Ground-state phase diagram of the Ising model on the triangular lattice

The infinite triangular lattice consists of the integer points (x, y), with metric R² = x² + xy + y². Each site has a spin σ = ±1, and H = Σ J σᵢσⱼ + Σ Y σᵢσⱼσₖσₗ, counting each pair once, with couplings labelled by symmetry class. Y acts on every image of the rhombus (0,0), (1,0), (0,1), (1,1) (3 per site).

class | R² | example | pairs per site
1 | 1 | (0,0) to (1,0) | 3

Bound the ground-state energy per site, E₀, for all real J₁ and Y.

With spatial averages C = ⟨σᵢσⱼ⟩ and U = ⟨σᵢσⱼσₖσₗ⟩, the energy per site is E = 3J₁C₁ + 3YU. An inequality that holds in every state of a small cluster can be averaged over all the cluster's symmetry images. That makes it a linear constraint on these moments in any configuration, periodic or not. Below, a, b, c, … are the values on a cluster's sites, in order, and brackets give the classes of their pairs.

On the equilateral triangle a (0,0), b (1,0), c (0,1) [all pairs in class 1], ⟨(a+b+c)²⟩ = 3 + 6C₁ ≥ 1, as the sum is odd, so L₁ = 1 + 3C₁ ≥ 0.
On the rhombus a (0,0), b (1,0), c (0,1), d (1,1), add these lines, whose means follow the arrows:
  −(ab + ac + bd + cd) → −4C₁
  2abcd → 2U
Over 2⁴ states the least sum is −2, so L₂ = 1 − 2C₁ + U ≥ 0.
On the sites of L₂, add:
  ab + ac + bd + cd → 4C₁
  2abcd → 2U
Over 2⁴ states the least sum is −2, so L₃ = 1 + 2C₁ + U ≥ 0.

These, with the obvious 1 − U ≥ 0, enclose a polygon with 4 vertices. As E is linear, its least value at a vertex bounds E₀ from below.

vertex | k with Lₖ = 0 | C₁ | U | E
I | 2 | 1 | 1 | 3J₁ + 3Y
II | 1 | −1/3 | 1 | 3Y − J₁
III | 1, 3 | −1/3 | −1/3 | −J₁ − Y
IV | 2, 3 | 0 | −1 | −3Y

Periodic structures realize these:
I: σ = +1 everywhere.
II: σ = −1 only where y ≡ 0 mod 2 (2-site cell).
III: σ = +1 only where x − y ≡ 0 mod 3 (3-site √3×√3 cell).
IV: σ = +1 only at (0,0), with periods (2,0), (0,2) (4-site 2×2 cell).

As all 4 are realized, the bound is always exact. A realized vertex is a ground state wherever no adjacent vertex (in brackets) is lower:
I: J₁ ≤ 0 (II), J₁ + 2Y ≤ 0 (IV).
II: J₁ ≥ 0 (I), Y ≤ 0 (III).
III: Y ≥ 0 (II), J₁ ≥ 2Y (IV).
IV: J₁ + 2Y ≥ 0 (I), 2Y ≥ J₁ (III).

The last table starts from the box in which each moment has its own range, and admits the Lₖ by cluster size. It counts the region's vertices and those that a structure realizes. The searches whose results were kept took 0.6 s.

inequalities | vertices | realized | relative area
none | 4 | 1 | 2.57
up to 3 sites | 4 | 2 | 1.71
up to 4 sites | 4 | 4 | 1.00